The first gap of the optical superlattice −1.5 cos 4x + cos 6x

An atom on the infinite line has H = −d²/dx² + V with V = −1.5 cos 4x + cos 6x, of period π, in recoil units. Bound the gap between bands 1 and 2.

Bounds are rounded outwards (lower ones down, upper ones up). Percentages, and bounds on the gap for this V, come from the printed numbers.

V is even, so by Floquet theory gap n lies between the levels aₙ and bₙ that grow out of cos nx and sin nx. Here they are a₁ and b₁, of antiperiod π. Adding the amplitudes gives V ≥ v = −2.5.

a₁ is the lowest level among cos x, cos 3x, cos 5x, …, where
V cos x = −0.75 cos 3x − 0.25 cos 5x + 0.5 cos 7x
V cos 3x = −0.75 cos x + 0.5 cos 3x − 0.75 cos 7x + 0.5 cos 9x
V cos 5x = −0.25 cos x − 0.75 cos 9x + 0.5 cos 11x
V cos 7x = 0.5 cos x − 0.75 cos 3x − 0.75 cos 11x + 0.5 cos 13x
Twice the mean of f(H − E)g, for f and g up to cos 7x, is the matrix

  [1 − E, −0.75, −0.25, 0.5]
  [−0.75, 9.5 − E, 0, −0.75]
  [−0.25, 0, 25 − E, 0]
  [0.5, −0.75, 0, 49 − E]

At E = 0.92786 its pivots in Gaussian elimination (exact in sign) are 0.0721, 0.775, 14.5 and −0.0777. As one is negative, min–max gives a₁ < 0.92786. On the omitted waves H − E ≥ q² + v − E, where q ≥ 9 is the wave number. So the Schur complement is at least the matrix minus Σ uuᵀ/(q² + v − E), with u each wave's column of couplings. For the lower bound take E = 0.92783:

omitted | u | denominator
cos 9x | (0, 0.5, −0.75, 0) | 81 − 2.5 − 0.92783 = 77.57217
cos 11x | (0, 0, 0.5, −0.75) | 121 − 2.5 − 0.92783 = 117.57217
cos 13x | (0, 0, 0, 0.5) | 169 − 2.5 − 0.92783 = 165.57217

The entries that change are
(2, 2): 8.57217 − 0.25/77.57217 ≈ 8.568947
(2, 3): 0 + 0.375/77.57217 ≈ 0.004834
(3, 3): 24.07217 − 0.5625/77.57217 − 0.25/117.57217 ≈ 24.062792
(3, 4): 0 + 0.375/117.57217 ≈ 0.003190
(4, 4): 48.07217 − 0.5625/117.57217 − 0.25/165.57217 ≈ 48.065876

The pivots become 0.0722, 0.775, 14.5 and 0.0759. As none is negative, a₁ ≥ 0.92783.

b₁ is the lowest level among sin x, sin 3x, sin 5x, …, where
V sin x = 0.75 sin 3x − 1.25 sin 5x + 0.5 sin 7x
V sin 3x = 0.75 sin x − 0.5 sin 3x − 0.75 sin 7x + 0.5 sin 9x
V sin 5x = −1.25 sin x − 0.75 sin 9x + 0.5 sin 11x
V sin 7x = 0.5 sin x − 0.75 sin 3x − 0.75 sin 11x + 0.5 sin 13x
Up to sin 7x the matrix is

  [1 − E, 0.75, −1.25, 0.5]
  [0.75, 8.5 − E, 0, −0.75]
  [−1.25, 0, 25 − E, 0]
  [0.5, −0.75, 0, 49 − E]

At E = 0.85487 its pivots are 0.145, 3.77, 2.31 and −0.0200. As one is negative, b₁ < 0.85487. For the lower bound take E = 0.85475:

omitted | u | denominator
sin 9x | (0, 0.5, −0.75, 0) | 81 − 2.5 − 0.85475 = 77.64525
sin 11x | (0, 0, 0.5, −0.75) | 121 − 2.5 − 0.85475 = 117.64525
sin 13x | (0, 0, 0, 0.5) | 169 − 2.5 − 0.85475 = 165.64525

The entries that change are
(2, 2): 7.64525 − 0.25/77.64525 ≈ 7.6420302
(2, 3): 0 + 0.375/77.64525 ≈ 0.0048297
(3, 3): 24.14525 − 0.5625/77.64525 − 0.25/117.64525 ≈ 24.1358805
(3, 4): 0 + 0.375/117.64525 ≈ 0.0031875
(4, 4): 48.14525 − 0.5625/117.64525 − 0.25/165.64525 ≈ 48.1389594

The pivots become 0.145, 3.77, 2.31 and 0.0510. As none is negative, b₁ ≥ 0.85475.

So 0.07296 ≤ a₁ − b₁ ≤ 0.07311. With other numbers of waves in each sector:

waves | b₁ | a₁ | uncertainty/gap | time
1 | [0.82, 1.01] | [0.89, 1.01] | 424% | 2 ms
2 | [0.847, 0.926] | [0.9273, 0.9344] | 118% | 2 ms
3 | [0.8543, 0.8617] | [0.9276, 0.9318] | 16% | 2 ms
4 | [0.85475, 0.85487] | [0.927836, 0.927854] | 0.19% | 3 ms
5 | [0.854760, 0.854771] | [0.9278367, 0.9278381] | 0.017% | 3 ms
6 | [0.85476043, 0.85476072] | [0.92783672, 0.92783684] | 0.00056% | 3 ms

The gap therefore lies in [0.07307600, 0.07307641].

A band's Wannier function is centred on x = 0 if its two edges have the same parity, and on π/2 otherwise (Kohn, Zak). Certified with up to 24 waves, and rounded outwards:

band | bottom | top | centre
1 | a₀ ≥ −0.085 | b₁ ≤ 0.855 | π/2
2 | a₁ ≥ 0.927 | a₂ ≤ 3.210 | 0
3 | b₂ ≥ 4.706 | b₃ ≤ 8.558 | 0

Changing one amplitude:

amplitude of cos 6x | a₁ − b₁
−1 | [−0.0731, −0.0730]
0 | 0, as the period shortens
0.5 | [0.0365, 0.0366]
1 | [0.0730, 0.0731]
2 | [0.145, 0.146]
3 | [0.217, 0.218]